Hyperradial lower bounds for the N–N–N trimer, with and without a three-body force

Three point particles, N–N–N (N is a nucleon with a spin-averaged force), are at rest in the continuum with no orbital angular momentum, symmetric in their positions. They have ħ²/2m = 20.735, and the model potential
v(r) = −60 exp(−r).
A three-body term W exp(−(ρ/2)²) depends on the hyperradius, ρ² = Σ|rᵢ − R|², where R is the centre of mass. Energies are in MeV and lengths in fm. Bound the ground-state energy E for W = −10, 0 and 3.

Bounds are rounded outwards (lower ones down, upper ones up), with Hall–Post levels rounded down and the K = 0 averages up. Gaps come from the printed numbers.

Pairs. With its coefficients rounded (the levels use them unrounded), an exact identity for the kinetic energy reads 27.65 (p₁₂² + p₁₃² + p₂₃²), with p₁₂ = (p₁ − p₂)/2 and likewise (Hall–Post). The pairs' lowest levels then give E ≥ 3 × (−0.914) = −2.742 for W ≥ 0, and a negative W can be added at its full depth.

The hyperradial bound. At fixed ρ, let U(ρ) be the lowest level of 20.735(ℒ² + 15/4)/ρ² + Σv, where the hyperangular Laplacian ℒ² is K(K + 4) on harmonics of degree K. Replacing that operator by U can only lower H, so E is above the lowest level of −20.735 d²/dρ² + U plus the three-body term. Truncating the harmonics would overestimate U. Instead, the harmonics left out lend their excess kinetic energy to the pairs, a share γ to each. With P the projector on those kept, v becomes the Schur complement [P(v + γ)⁻¹P]⁻¹ − γ, which underestimates U. Any fixed K fails far out. There one cuts a cap around each pair's collisions, with Neumann edges, and solves that pair alone, which holds for all larger ρ too. Below, the average over shapes is an uncertified overestimate of U, and the rest are lower bounds; a dash leaves it to the caps.
ρ | K = 0 average | K ≤ 6 | K ≤ 16 | K ≤ 36 | K ≤ 96 | caps
0.8 | 35.82 | 35.79 | 35.79 | 35.79 | 35.79 | −115.7
1.2 | −6.32 | −6.39 | −6.39 | −6.39 | −6.39 | −86.90
1.7 | −12.80 | −12.96 | −12.94 | −12.94 | −12.94 | −62.65
2.2 | −10.67 | −10.98 | −10.93 | −10.93 | −10.93 | −45.88
2.8 | −7.24 | – | −7.63 | −7.63 | −7.63 | −32.04
4 | −2.94 | – | −3.54 | −3.54 | −3.54 | −16.11
5 | −1.32 | – | −2.02 | −2.00 | −2.00 | −9.58
8 | 0.02 | – | – | −0.60 | −0.59 | −2.72
13 | 0.18 | – | – | – | −0.20 | −0.81
25 | 0.09 | – | – | – | −0.05 | −0.20
70 | 0.02 | – | – | – | – | −0.03
The well's bottom is at least −13.01, near ρ = 1.7. Concavity in v carries the bounds between grid points, and the radial problem uses a fine step function below them, or below the 15/4 term plus Σ min v where that is higher.

Lower bounds on E, each with its gap to the best upper bound (under Results), relative to that bound's size. Except for Hall–Post, a time covers only that row's new bounds on U, without the radial problem:
method | W = −10 | W = 0 | W = 3 | time
Hall–Post | −12.742 (282%) | −2.742 (42%) | −2.742 (70%) | 0.01 s
caps and min v | −55.2 (1556%) | −50.2 (2501%) | −48.8 (2918%) | 6.8 s
K ≤ 6 | −16.7 (401%) | −15.7 (713%) | −15.5 (859%) | 1.2 s
K ≤ 16 | −3.903 (17%) | −3.05 (58%) | −2.90 (79%) | 2.0 s
K ≤ 36 | −3.370 (1.1%) | −1.966 (1.9%) | −1.655 (2.4%) | 3.9 s
K ≤ 96 | −3.369 (1.0%) | −1.962 (1.7%) | −1.649 (2.0%) | 12 s
At W = 0 the hyperradial bound passes Hall–Post at K ≤ 36.

Temple's bound is not used, as ⟨H²⟩ was not available in closed form. Upper bounds ⟨H⟩ come from sums of correlated Gaussians, each timed from an already tuned start:
W | Gaussians | ⟨H⟩ | time
−10 | 16 | −3.334 | 0.7 s
−10 | 48 | −3.334 | 6.3 s
0 | 16 | −1.930 | 0.7 s
0 | 48 | −1.930 | 7.5 s
3 | 16 | −1.617 | 0.8 s
3 | 48 | −1.617 | 7.7 s

Results. The deepest pair is in [−0.000003211, −0.000003210]. For W = −10, −3.369 ≤ E ≤ −3.334 (the trial state's rms ρ is 3.81); a function of ρ alone reaches −2.94. For W = 0, −1.962 ≤ E ≤ −1.930 (the trial state's rms ρ is 4.71); a function of ρ alone reaches −1.47. For W = 3, −1.649 ≤ E ≤ −1.617 (the trial state's rms ρ is 5.07); a function of ρ alone reaches −1.14.